A bulk donor with uniaxial chiral spin–orbit coupling, in a Zeeman field

In effective atomic units, H = ½p² + 0.4(σ_xp_x + σ_yp_y) + 0.2σ_zp_z − ½σ_z − 1/r, with Pauli matrices σ. Enclose E, the lowest level with J_z = L_z + σ_z/2 = 3/2, in the 3D continuum.

Bounds are rounded outwards (lower ones down, upper ones up). Gaps and percentages come from the printed numbers.

Without the attraction, H₀ has the lowest band ½p² − √((0.4p_x)² + (0.4p_y)² + (0.2p_z − 0.5)²). At its minimum the spin lies along the field, and the energy is E₀ = −0.2²/2 − 0.5 = −0.52.

Absorbing the coupling into a matrix gauge field costs at most (0.04 + 0.16 + 0.16)/2, so the diamagnetic inequality gives E ≥ −0.5 − 0.18 − 0.5 = −1.18. Giving 0.355p² to the attraction puts its lowest level in this sector, n = 2, at −0.125/0.71. Then the band of H₀ − 0.355p² starts at −0.2²/0.58 − 0.5 = −33/58. Together, E ≥ −0.7451. From above, the trial function r e^(−λr) with nℓ, m, spin = 2p, 1, ↑ has ⟨H⟩ = 0.5λ² − 0.5λ − 0.5, and λ = 0.5 gives E ≤ −0.625.

To prove E ≥ ε, show that H − ε has no negative eigenvalue. For a share t of the kinetic energy, write H − ε = [t(p² + λ²)/2 − 1/r] + W. The bracket is diagonal in the Sturmians, which are Coulomb functions with the common exponent λ and ⟨1/r⟩ = 1, here times i^ℓ. Its entries are tλn − 1, with n = radial nodes + ℓ + 1, so only the first few are negative. If W ≥ 0, then W ≥ WP(PWP)⁻¹PW for any projector P (Aronszajn), and with P on a few Sturmians that leaves a finite matrix. For one function φ, with w = ⟨s, Wφ⟩ on each Sturmian s, the determinant changes sign, so that one negative eigenvalue is lifted, if ⟨φ, Wφ⟩ + Σw²/(tλn − 1) < 0. Sturmians left out of a table have w = 0.

Take t = 0.66, λ = 0.7 and ε = −0.721. Then the band of H₀ − 0.33p² starts at −0.2²/0.68 − 0.5 = −19/34. That is at least ε + tλ²/2 = −0.5593, so W ≥ 0. For the single Sturmian φ with nℓ, m, spin = 2p, 1, ↑,
  Wφ = [0.476/r + 0.476 + 0.4(σ_xp_x + σ_yp_y) + 0.2σ_zp_z − ½σ_z]φ.
The table has each operator's element between s and φ at λ = 1. By scaling, w is their sum with the weights 0.476/0.7 = 0.68, 0.4, 0.2 and −0.5/0.7 ≈ −0.71429, plus 0.476 for s = φ.
s (nℓ, m, spin) | overlap | σ_xp_x + σ_yp_y | σ_zp_z | σ_z | w | tλn − 1 | w²/(tλn − 1)
2p, 1, ↑ | 2 | 0 | 0 | 2 | 0.4074 | −0.076 | −2.184
3p, 1, ↑ | −1 | 0 | 0 | −1 | 0.03429 | 0.386 | 0.0030
3d, 2, ↓ | 0 | −2 | 0 | 0 | −0.8000 | 0.386 | 1.658
3d, 1, ↑ | 0 | 0 | 1 | 0 | 0.2000 | 0.386 | 0.1036
The last column and ⟨φ, Wφ⟩ = 0.4074 add up to −0.012 < 0. That lifts the bracket's only negative entry, so E ≥ −0.721.

A mixture φ = Σ c·s does better, at t = 0.46, λ = 0.8 and ε = −0.688. Then the band of H₀ − 0.23p² starts at −0.2²/1.08 − 0.5 = −29/54. That covers ε + tλ²/2 = −0.5408. With ⟨X⟩ for ⟨s, Xφ⟩ at λ = 0.8,
  w = ⟨s, Wφ⟩ = 0.432·n·c + 0.368⟨1⟩ + 0.4⟨σ_xp_x + σ_yp_y⟩ + 0.2⟨σ_zp_z⟩ − 0.5⟨σ_z⟩.
s (nℓ, m, spin) | c | ⟨1⟩ | ⟨σ_xp_x + σ_yp_y⟩ | ⟨σ_zp_z⟩ | ⟨σ_z⟩ | w | tλn − 1 | w²/(tλn − 1)
2p, 1, ↑ | 6 | 16.25 | −2.000 | −1.000 | 16.25 | 2.039 | −0.264 | −15.75
3p, 1, ↑ | −1 | −11.25 | 0 | 0 | −11.25 | 0.1890 | 0.104 | 0.3435
3d, 2, ↓ | 1 | 3.750 | −12.00 | 0 | −3.750 | −0.2490 | 0.104 | 0.5962
3d, 1, ↑ | −1 | −3.750 | 0 | 6.000 | −3.750 | 0.3990 | 0.104 | 1.531
4p, 1, ↑ | 0 | 1.97642 | 0.632456 | 0.316228 | 1.97642 | 0.05534 | 0.472 | 0.0065
4d, 2, ↓ | 0 | −1.5309 | 2.4495 | 0 | 1.5309 | −0.3490 | 0.472 | 0.2581
4d, 1, ↑ | 0 | 1.531 | 0 | −1.225 | 1.531 | −0.4471 | 0.472 | 0.4235
4f, 2, ↓ | 0 | 0 | 2.4495 | −1.2247 | 0 | 0.7349 | 0.472 | 1.144
Here Σ cw = 11.40 and the last column sums to −11.45. Their total is negative, so E ≥ −0.688.

Now P takes all Sturmians with n ≤ N. The upper bound is Rayleigh–Ritz's in the same shells, with its own λ, and both are checked in interval arithmetic.
N | functions | λ | t | lower | upper | gap/binding | seconds, given λ
2 | 1 | 0.65 | 0.71 | −0.722 | −0.625 | 0.62 | 0.009
3 | 4 | 0.75 | 0.51 | −0.687 | −0.6718 | 0.097 | 0.009
4 | 9 | 0.75 | 0.488 | −0.67657 | −0.67610 | 0.0030 | 0.01
6 | 25 | 0.75 | 0.48 | −0.6763467 | −0.6763421 | 2.9e-5 | 0.01
8 | 49 | 0.75 | 0.48 | −0.676343706 | −0.676343681 | 1.6e-7 | 0.01
λ and t are only roughly tuned in each row, so a row can do worse than an earlier bound. The binding energy obeys 0.156343681 ≤ E₀ − E ≤ 0.156343706, and relative gaps use its lower end. The earlier lower bounds fall short of the best upper one by 322% (diamagnetic inequality), 44% (shared kinetic energy), 29% (one-function projection) and 7.5% (mixture).

Perturbation theory from −1/8 adds −0.5 at first order, and −0.34 (ℓ = 2) at second order. Its total, −0.965, is below the best lower bound by 185% of the binding energy.

Keeping only the lowest angular momenta, at N = 6 and the same λ, with t searched afresh:
max ℓ | its weight in ψ at N = 8 (uncertified) | lower | upper
1 | 0.8349 | −0.723 | −0.624
2 | 0.1592 | −0.6843 | −0.6736
3 | 0.0058 | −0.67650 | −0.676299
4 | 6.4e-5 | −0.6763483 | −0.6763403

The best Ritz function's moments (uncertified), with the first trial's in brackets, are ⟨1/r⟩ ≈ 0.302 (0.250), ⟨r⟩ ≈ 4.10 (5.00), ⟨σ_xp_x + σ_yp_y⟩ ≈ −0.184 (0), ⟨σ_zp_z⟩ ≈ −0.180 (0) and ⟨σ_z⟩ ≈ 0.942 (1.00).

Other levels, bounded the same way:
sector | level | lower | upper | level − E ≥ | ≤
J_z = 1/2 | 1 | −1.07839 | −1.07838 | −0.40205 | −0.40203
J_z = −1/2 | 1 | −0.70327 | −0.70326 | −0.02693 | −0.02691
J_z = −3/2 | 1 | −0.59581 | −0.59580 | 0.08053 | 0.08055

The sector's lowest level of H + gσ_z is concave in g, and its slope is the mean ⟨σ_z⟩. So the chords between lower bounds at ±g and E ≤ −0.676343681 enclose that mean.
g | lower at g | lower at −g | mean ≥ | ≤
0.1 | −0.583403175 | −0.771397968 | 0.929 | 0.951
0.01 | −0.666936750 | −0.685771244 | 0.9406 | 0.9428
0.002 | −0.674460635 | −0.678227600 | 0.94152 | 0.94196